Bazley's matrices for the lowest Dᵒ state of two particles of masses 5/4 and 1 around a charge 6

In the continuum, with a fixed nucleus, in units of 1/6 bohr and 36 hartree,
H = 0.4p₁² + p₂²/2 − 1/r₁ − 1/r₂ + 1/(6r₁₂).
Bound E, the bottom of the spectrum with L = 2 and odd parity.

Final and intermediate bounds are rounded outwards (lower ones down, upper ones up), with their coefficients rounded in the safe direction. Gaps come from the printed bounds.

1. No repulsion. The lowest Dᵒ levels Eₖ are −61/288 (2p3d), −7/36 (3d2p), −3/16 (2p4d) and −141/800 (2p5d), with the continuum at −5/32, so E ≥ −0.21181. The radial functions, before normalizing, are
2p of particle 1: r·e^(−5r/8); 3d of particle 1: r²e^(−5r/12); 3d of particle 2: r²e^(−r/3); 2p of particle 2: r·e^(−r/2); 4d of particle 2: (12r² − r³)e^(−r/4).

2. The matrix B of r₁₂. With x < y the two radii, r₁₂'s Legendre series contains (x²/(3y) + y)P₀, (x³/(5y²) − x)P₁, (x⁴/(7y³) − x²/(3y))P₂ and (x⁵/(9y⁴) − x³/(5y²))P₃. Call the radial integrals Dₖ. For example, particle 1's 2p cloud, spherically averaged, lies at a mean distance r + 6.4/r − (6.4/r + 4 + r + 5r²/48)e^(−5r/4) from a point at radius r.
B₁₁ = D₀ − D₂/5 ≈ 11.3094, with D₀ ≈ 11.2042, D₂ ≈ −0.5260
B₁₂ = D₁/5 − 3D₃/35 ≈ −0.371584, with D₁ ≈ −1.917903, D₃ ≈ −0.139956
B₂₂ = D₀ − D₂/5 ≈ 9.88534, with D₀ ≈ 9.73572, D₂ ≈ −0.74808
B₁₃ = D₀ − D₂/5 ≈ −3.19695, with D₀ ≈ −3.21288, D₂ ≈ −0.07963
B₂₃ = D₁/5 − 3D₃/35 ≈ −0.165191, with D₁ ≈ −0.855732, D₃ ≈ −0.069477
B₃₃ = D₀ − D₂/5 ≈ 21.4620, with D₀ ≈ 21.3964, D₂ ≈ −0.3280

3. Projecting the repulsion. On any span of these states, 1/(6r₁₂) ≥ B⁻¹/6 by Cauchy–Schwarz, while states outside it keep at least the next bare level. With 2p3d alone, B₁₁ ≤ 11.310 gives E ≥ min(−61/288 + 1/(6·11.310), −7/36) ≥ −0.19707.
For more states, let M = 6B + diag(1/(Eₖ − e)). By Sylvester's law of inertia, the projected operator has as many levels below e as there are Eₖ < e, less the number of M's negative pivots. Each M below comes from the rounded B, and its pivots have the same signs with the exact B.
With 3d2p added, at e = −0.19707, above one bare level, M ≈ [−0.0067, −2.229504; −2.229504, 440.18381] has pivots −0.0067, 1182. So E ≥ −0.19707.
With 2p4d added, at e = −0.19673, above one bare level, M ≈ [1.5239, −2.229504, −19.18170; −2.229504, 496.84242, −0.991146; −19.18170, −0.991146, 237.1144] has pivots 1.52, 494, −6.04. So E ≥ −0.19673.
Likewise, at e = −0.17915, above three bare levels, M ≈ [37.2337, −2.229504, −19.18170; −2.229504, −6.07118, −0.991146; −19.18170, −0.991146, 9.0115] has pivots 37.2, −6.20, −0.13, so the second Dᵒ level is at least −0.17915.

4. A trial state. Couple the orbitals r·e^(−9r) (p) and r²e^(−4r) (d), which have ⟨p²⟩ = 81 and 16, and ⟨1/r⟩ = 9/2 and 4/3.
The first has the potential 1/r − (1/r + 27/2 + 81r + 243r²)e^(−18r), which over the second's radial density (131072r⁶/45)e^(−8r) gives F⁰ ≈ 4/3 − 0.00113 − 0.00352 − 0.00569 − 0.00526 ≈ 1.31773. Slater's other integral is F² ≈ 0.28649, and 1/r₁₂ gives F⁰ − F²/5 ≈ 1.26043.
Multiplying the exponents by t gives ⟨H⟩ ≤ 40.4t² − 5.623261t, whose minimum at t ≈ 0.06959 proves E ≤ −0.19567.

Result: −0.19673 ≤ E ≤ −0.19567. Relative to the trial energy's rise above step 1, 0.01614, the gaps are 8.7% (one state), 8.7% (two states) and 6.6% (three states). Removing the outer particle within this sector takes between 1.419 and 1.458 hartrees.

Second case. With a fixed nucleus, in units of 1/10 bohr and 100 hartree,
H = 0.4p₁² + p₂²/2 − 1/r₁ − 1/r₂ + 1/(10r₁₂).

1. No repulsion. The lowest Dᵒ levels Eₖ are −61/288 (2p3d), −7/36 (3d2p), −3/16 (2p4d) and −141/800 (2p5d), with the continuum at −5/32, so E ≥ −0.211806. The radial functions, before normalizing, are
2p of particle 1: r·e^(−5r/8); 3d of particle 1: r²e^(−5r/12); 3d of particle 2: r²e^(−r/3); 2p of particle 2: r·e^(−r/2); 4d of particle 2: (12r² − r³)e^(−r/4).

2. The matrix B of r₁₂. With x < y the two radii, r₁₂'s Legendre series contains (x²/(3y) + y)P₀, (x³/(5y²) − x)P₁, (x⁴/(7y³) − x²/(3y))P₂ and (x⁵/(9y⁴) − x³/(5y²))P₃. Call the radial integrals Dₖ. For example, particle 1's 2p cloud, spherically averaged, lies at a mean distance r + 6.4/r − (6.4/r + 4 + r + 5r²/48)e^(−5r/4) from a point at radius r.
B₁₁ = D₀ − D₂/5 ≈ 11.30936, with D₀ ≈ 11.20416, D₂ ≈ −0.52598
B₁₂ = D₁/5 − 3D₃/35 ≈ −0.3715843, with D₁ ≈ −1.9179025, D₃ ≈ −0.1399562
B₂₂ = D₀ − D₂/5 ≈ 9.885335, with D₀ ≈ 9.735720, D₂ ≈ −0.748076
B₁₃ = D₀ − D₂/5 ≈ −3.196950, with D₀ ≈ −3.2128768, D₂ ≈ −0.0796315
B₂₃ = D₁/5 − 3D₃/35 ≈ −0.1651911, with D₁ ≈ −0.8557316, D₃ ≈ −0.0694773
B₃₃ = D₀ − D₂/5 ≈ 21.46204, with D₀ ≈ 21.39644, D₂ ≈ −0.32801

3. Projecting the repulsion. On any span of these states, 1/(10r₁₂) ≥ B⁻¹/10 by Cauchy–Schwarz, while states outside it keep at least the next bare level. With 2p3d alone, B₁₁ ≤ 11.310 gives E ≥ min(−61/288 + 1/(10·11.310), −7/36) ≥ −0.202964.
For more states, let M = 10B + diag(1/(Eₖ − e)).
With 3d2p added, at e = −0.202959, above one bare level, M ≈ [0.05525, −3.7158430; −3.7158430, 216.299292] has pivots 0.055, −33.6. So E ≥ −0.202959.
With 2p4d added, at e = −0.202664, above one bare level, M ≈ [3.70303, −3.7158430, −31.969500; −3.7158430, 220.514429, −1.6519110; −31.969500, −1.6519110, 280.56606] has pivots 3.70, 217, −0.69. So E ≥ −0.202664.
Likewise, at e = −0.184320, above three bare levels, M ≈ [76.71085, −3.7158430, −31.969500; −3.7158430, 0.082498, −1.6519110; −31.969500, −1.6519110, −99.84501] has pivots 76.7, −0.097, −8.11, so the second Dᵒ level is at least −0.184320.

4. A trial state. Couple the orbitals r·e^(−2r) (p) and r²e^(−r) (d), which have ⟨p²⟩ = 4 and 1, and ⟨1/r⟩ = 1 and 1/3.
The first has the potential 1/r − (1/r + 3 + 4r + 8r²/3)e^(−4r), which over the second's radial density (8r⁶/45)e^(−2r) gives F⁰ ≈ 1/3 − 0.0004572 − 0.0013717 − 0.0021338 − 0.0018967 ≈ 0.327474. Slater's other integral is F² = 4912/59049, and 1/r₁₂ gives F⁰ − F²/5 ≈ 0.310837.
Multiplying the exponents by t gives ⟨H⟩ ≤ 2.1t² − 1.302249t, whose minimum at t ≈ 0.3101 proves E ≤ −0.201887.

Result: −0.202664 ≤ E ≤ −0.201887. Relative to the trial energy's rise above step 1, 0.009919, the gaps are 10.9% (one state), 10.8% (two states) and 7.8% (three states). Removing the outer particle within this sector takes between 4.563 and 4.642 hartrees.

Third case. With a fixed nucleus, in units of 1/20 bohr and 400 hartree,
H = 0.4p₁² + p₂²/2 − 1/r₁ − 1/r₂ + 1/(20r₁₂).

1. No repulsion. As in the last case.

2. The matrix B of r₁₂. As in the last case.

3. Projecting the repulsion. On any span of these states, 1/(20r₁₂) ≥ B⁻¹/20 by Cauchy–Schwarz, while states outside it keep at least the next bare level. With 2p3d alone, B₁₁ ≤ 11.310 gives E ≥ min(−61/288 + 1/(20·11.310), −7/36) ≥ −0.207385.
For more states, let M = 20B + diag(1/(Eₖ − e)).
With 3d2p added, at e = −0.207381, above one bare level, M ≈ [0.17580, −7.4316860; −7.4316860, 275.007029] has pivots 0.18, −39.2. So E ≥ −0.207381.
With 2p4d added, at e = −0.207207, above one bare level, M ≈ [8.72761, −7.4316860, −63.939000; −7.4316860, 276.060913, −3.3038220; −63.939000, −3.3038220, 479.98419] has pivots 8.73, 270, −0.80. So E ≥ −0.207207.
Likewise, at e = −0.189378, above two bare levels, M ≈ [181.59919, −7.4316860, −63.939000; −7.4316860, 0.329622, −3.3038220; −63.939000, −3.3038220, 961.72216] has pivots 182, 0.025, −436, so the second Dᵒ level is at least −0.189378.

4. A trial state. Couple the orbitals r·e^(−2r) (p) and r²e^(−r) (d), which have ⟨p²⟩ = 4 and 1, and ⟨1/r⟩ = 1 and 1/3.
The first has the potential 1/r − (1/r + 3 + 4r + 8r²/3)e^(−4r), which over the second's radial density (8r⁶/45)e^(−2r) gives F⁰ ≈ 1/3 − 0.0004572 − 0.0013717 − 0.0021338 − 0.0018967 ≈ 0.327474. Slater's other integral is F² = 4912/59049, and 1/r₁₂ gives F⁰ − F²/5 ≈ 0.310837.
Multiplying the exponents by t gives ⟨H⟩ ≤ 2.1t² − 1.317791t, whose minimum at t ≈ 0.3138 proves E ≤ −0.206734.

Result: −0.207207 ≤ E ≤ −0.206734. Relative to the trial energy's rise above step 1, 0.005072, the gaps are 12.8% (one state), 12.8% (two states) and 9.3% (three states). Removing the outer particle within this sector takes between 20.19 and 20.39 hartrees.